Be³⁺ in a spherical cavity with a metal wall: local-energy bounds

In atomic units, H = −½∇² − 4/r + 16 − 0.125/(0.0625 − r²) acts in the 3D continuum region r < 0.25, with ψ = 0 at r = 0.25. The last two terms are the potentials of the charge that the nucleus and the electron induce on the grounded wall. Bound E, the lowest level with ℓ = 1, from both sides. Levels are counted within that sector.

Bounds are rounded outwards (lower ones down, upper ones up). Gaps come from the printed numbers.

Put r = 0.25x and write the radial function as r f(x). On 0 < x < 1,
  Hf = [−(8x − 8x³)f″ − (32 − 32x²)f′ − (16 − 14x − 16x² + 16x³)f]/(x − x³).
The boundary condition is f(1) = 0. If f > 0 inside, E lies between the extremes of the local energy e = Hf/f (Barta). For e to stay finite, f needs f′(0) = −½f(0) (the cusp) and f″(1) = −(31/8)f′(1).

For f = a₀ + a₁x + a₂x² + a₃x³ that means a₀ + 2a₁ = 0, a₀ + a₁ + a₂ + a₃ = 0 and 31a₁ + 78a₂ + 141a₃ = 0, so f = 126 − 63x − 172x² + 109x³ = (1 − x)(126 + 63x − 109x²). Then e = (16532 + 19238x + 1008x² − 1744x³)/(126 + 189x − 46x² − 109x³), which is least near x = 0.22 and greatest at x = 1, so 126.6 ≤ E ≤ 218.9625.

Degree 4 allows:
  f = (1 − x)(30 + 15x − 41x² + 12x³) = 30 − 15x − 56x² + 53x³ − 12x⁴,
  f′ = −15 − 112x + 159x² − 48x³,
  f″ = −112 + 318x − 144x²,
  (x − x³)·Hf = 5140x − 6946x² − 4144x³ + 7910x⁴ − 1112x⁵ − 1040x⁶ + 192x⁷,
  e = (5140 + 3334x − 2616x² − 656x³ + 192x⁴)/(30 + 45x − 26x² − 29x³ + 12x⁴).
Expand both polynomials in x^j(1 − x)^(4 − j):
j | numerator | denominator | ratio
0 | 5140 | 30 | 171.3
1 | 23894 | 165 | 144.8
2 | 38226 | 289 | 132.3
3 | 24674 | 174 | 141.8
4 | 5394 | 32 | 168.6
The denominators are positive, so f has no other zero and e is a weighted mean of the ratios. Rows 2 and 0, rounded outwards, prove 132.2 ≤ E ≤ 171.4. Subdivision sharpens that to 141.0 ≤ E ≤ 171.4, with e least near x = 0.52.

Degree 8 does better:
  f = (1 − x)(578 + 289x − 592x² − 232x³ + 234x⁴ + 116x⁵ − 109x⁶ + 20x⁷) = 578 − 289x − 881x² + 360x³ + 466x⁴ − 118x⁵ − 225x⁶ + 129x⁷ − 20x⁸,
  f′ = −289 − 1762x + 1080x² + 1864x³ − 590x⁴ − 1350x⁵ + 903x⁶ − 160x⁷,
  f″ = −1762 + 2160x + 5592x² − 2360x³ − 6750x⁴ + 5418x⁵ − 1120x⁶,
  (x − x³)·Hf = 83196x − 41790x² − 206830x³ + 77712x⁴ + 229852x⁵ − 106356x⁶ − 97678x⁷ + 72654x⁸ − 8696x⁹ − 2384x¹⁰ + 320x¹¹,
  e = (83196 + 124602x − 40822x² − 128534x³ + 13606x⁴ + 49390x⁵ − 12504x⁶ − 1744x⁷ + 320x⁸)/(578 + 867x − 303x² − 824x³ + 2x⁴ + 350x⁵ + 7x⁶ − 89x⁷ + 20x⁸).
Expand both polynomials in x^j(1 − x)^(8 − j):
j | numerator | denominator | ratio
0 | 83196 | 578 | 143.938
1 | 790170 | 5491 | 143.903
2 | 3160880 | 21950 | 144.004
3 | 6902152 | 47933 | 143.996
4 | 8943396 | 62142 | 143.919
5 | 7022080 | 48771 | 143.981
6 | 3265762 | 22675 | 144.025
7 | 826022 | 5738 | 143.956
8 | 87510 | 608 | 143.931
Rows 1 and 6, rounded outwards, prove 143.902 ≤ E ≤ 144.025. Subdivision sharpens that to 143.930 ≤ E ≤ 143.980, with e least at x = 1.

The next level in the sector is Δ ≈ 308 higher. Polynomials fitted to flatten e about a numerical solution's energy, checked exactly, give:
degree | lower | upper | gap/Δ | seconds
5 | 141.6 | 146.4 | 0.016 | 0.007
7 | 143.91 | 144.03 | 3.9e-4 | 0.01
9 | 143.9720 | 143.9735 | 4.9e-6 | 0.01
11 | 143.972783 | 143.972796 | 4.2e-8 | 0.02

At E ≈ 143.97 the eigenfunction's series begins 1 − 0.5x − 1.52x² + 0.621x³ + 0.831x⁴ − 0.291x⁵, and f/578 begins 1 − 0.5x − 1.52x² + 0.623x³ + 0.806x⁴ − 0.204x⁵. The printed f of degree 8 has ⟨r⟩ ≈ 0.1457, against 0.1457 for the eigenfunction (both uncertified). Its bounds are 1.6e-4 Δ apart, while its mean energy agrees with E to 1e-8 Δ.

The sector's lowest level of H + gr² is concave in g, with slope ⟨r²⟩. Local-energy bounds put it above 146.2504 at g = 100, above 141.6868 at g = −100 and below 143.9728 at g = 0. The two chords give 0.022776 ≤ ⟨r²⟩ ≤ 0.022860.